An angle-dependent inverse-square term in three dimensions

(a) In polar coordinates in three dimensions, let K = −∇² − 1/r + V(θ)/r² with V = 2 + cos²θ + (1/4) cos³θ (ħ²/2m = 1). Decide whether K is bounded below, and if so enclose its lowest energy E₀.
(b) As in (a), with V = 2 + cos²θ + (1/2) cos³θ.
(c) As in (a), with V = 2 + cos²θ + 4 cos³θ.

Bounds are rounded outwards (lower ones down, upper ones up). Gaps and percentages come from the rounded numbers as printed.

(a) Let Λ be the lowest level of the angular operator H = L² + V. The radial problem has Λ/r², so by Hardy's inequality K is bounded below if Λ > −1/4, and not if Λ < −1/4. The ground state of H has no node, so work among functions of θ alone. The angular Laplacian is Δψ = ψ″ + ψ′ cot θ, with weight sin θ. With c = cos θ ∈ [−1, 1], V = c³/4 + c² + 2.

For real W(θ), integrating ‖ψ′ + Wψ‖² by parts gives H = A†A + U, with A = d/dθ + W and U = V + div W − W², where div W = W′ + W cot θ. As A†A ≥ 0, Λ ≥ inf U, and a number lies under U if the difference can be written with no negative term. With W = ac sin θ, U = a²c⁴ + c³/4 + (−a² + 3a + 1)c² + 2 − a, and inf U is largest near a = −0.250. For W = −(c/4) sin θ,
  div W = 1/4 − 3c²/4 and W² = c²/16 − c⁴/16
  U = c⁴/16 + c³/4 + 3c²/16 + 9/4
  U − 9/4 = c⁴/16 + c³/4 + 3c²/16 = c²(c + 1)(c/16 + 3/16) ≥ 0
so Λ ≥ 9/4 = 2.25.

Take ψ = 1 − c/15 − c²/6, so that ψ′ = (c/3 + 1/15) sin θ. Averaging over the normalized measure, ⟨cⁿ⁺²⟩/⟨cⁿ⟩ = (n + 1)/(n + 3) and odd moments vanish, so ⟨c²⟩ = 1/3, ⟨c⁴⟩ = 1/5 and ⟨c⁶⟩ = 1/7. Then
  norm = ⟨c⁴/36 + c³/45 − 74c²/225 − 2c/15 + 1⟩ = 1/180 − 74/675 + 1 = 2419/2700
  kinetic = ⟨−c⁴/9 − 2c³/45 + 8c²/75 + 2c/45 + 1/225⟩ = −1/45 + 8/225 + 1/225 = 4/225
  potential = ⟨c⁷/144 + c⁶/30 − 3c⁵/50 − 23c⁴/75 + 29c³/180 + 77c²/225 − 4c/15 + 2⟩ = 1/210 − 23/375 + 77/675 + 2 = 97217/47250
and Λ ≤ (4/225 + 97217/47250)/(2419/2700) < 2.316353.

So K is bounded below. Its Friedrichs extension has E₀ = −1/(1 + 2√(Λ + 1/4))², which increases with Λ: E₀ ≥ −1/(1 + 2√(5/2))² = −1/(1 + √10)² > −0.057722 and E₀ ≤ −1/(1 + 2√(869121/338660))² < −0.056582.

So −0.057722 ≤ E₀ ≤ −0.056582, a gap of 2.0% of the binding energy. Numerically (uncertified) E₀ ≈ −0.0565872. On the same scale the lower bound misses it by 2.0%, and the upper by 0.0092%.

(b) With c = cos θ ∈ [−1, 1], V = c³/2 + c² + 2.

With W = ac sin θ, U = a²c⁴ + c³/2 + (−a² + 3a + 1)c² + 2 − a, and inf U is largest near a = −0.167. For W = −(c/6) sin θ,
  div W = 1/6 − c²/2 and W² = c²/36 − c⁴/36
  U = c⁴/36 + c³/2 + 17c²/36 + 13/6
  U − 13/6 = c⁴/36 + c³/2 + 17c²/36 = c²(c + 1)(c/36 + 17/36) ≥ 0
so Λ ≥ 13/6 > 2.16666.

Take ψ = 1 − c/5, so that ψ′ = (1/5) sin θ. Averaging over the normalized measure, ⟨cⁿ⁺²⟩/⟨cⁿ⟩ = (n + 1)/(n + 3) and odd moments vanish, so ⟨c²⟩ = 1/3 and ⟨c⁴⟩ = 1/5. Then
  norm = ⟨c²/25 − 2c/5 + 1⟩ = 1/75 + 1 = 76/75
  kinetic = ⟨−c²/25 + 1/25⟩ = −1/75 + 1/25 = 2/75
  potential = ⟨c⁵/50 − 4c⁴/25 + c³/10 + 27c²/25 − 4c/5 + 2⟩ = −4/125 + 9/25 + 2 = 291/125
and Λ ≤ (2/75 + 291/125)/(76/75) = 883/380 < 2.32369.

So K is bounded below. Its Friedrichs extension has E₀ = −1/(1 + 2√(Λ + 1/4))², which increases with Λ: E₀ ≥ −1/(1 + 2√(29/12))² = −1/(1 + √87/3)² > −0.05923 and E₀ ≤ −1/(1 + 2√(489/190))² < −0.05645.

So −0.05923 ≤ E₀ ≤ −0.05645, a gap of 4.9% of the binding energy. Numerically (uncertified) E₀ ≈ −0.056736. On the same scale the lower bound misses it by 4.4%, and the upper by 0.50%.

(c) With c = cos θ ∈ [−1, 1], V = 4c³ + c² + 2.

With W = ac sin θ, U = a²c⁴ + 4c³ + (−a² + 3a + 1)c² + 2 − a, and inf U is largest near a = 1.00. For W = c sin θ,
  div W = 3c² − 1 and W² = c² − c⁴
  U = c⁴ + 4c³ + 3c² + 1
  U − 1 = c⁴ + 4c³ + 3c² = c²(c + 1)(c + 3) ≥ 0
so Λ ≥ 1.

Take ψ = 1 − c + c²/2, so that ψ′ = (1 − c) sin θ. Averaging over the normalized measure, ⟨cⁿ⁺²⟩/⟨cⁿ⟩ = (n + 1)/(n + 3) and odd moments vanish, so ⟨c²⟩ = 1/3, ⟨c⁴⟩ = 1/5 and ⟨c⁶⟩ = 1/7. Then
  norm = ⟨c⁴/4 − c³ + 2c² − 2c + 1⟩ = 1/20 + 2/3 + 1 = 103/60
  kinetic = ⟨−c⁴ + 2c³ − 2c + 1⟩ = −1/5 + 1 = 4/5
  potential = ⟨c⁷ − 15c⁶/4 + 7c⁵ − 11c⁴/2 + 5c² − 4c + 2⟩ = −15/28 − 11/10 + 5/3 + 2 = 853/420
and Λ ≤ (4/5 + 853/420)/(103/60) = 1189/721 < 1.6491.

So K is bounded below. Its Friedrichs extension has E₀ = −1/(1 + 2√(Λ + 1/4))², which increases with Λ: E₀ ≥ −1/(1 + 2√(5/4))² = −1/(1 + √5)² > −0.0955 and E₀ ≤ −1/(1 + 2√(5477/2884))² < −0.0708.

So −0.0955 ≤ E₀ ≤ −0.0708, a gap of 34% of the binding energy. Numerically (uncertified) E₀ ≈ −0.07197. On the same scale the lower bound misses it by 33%, and the upper by 1.6%.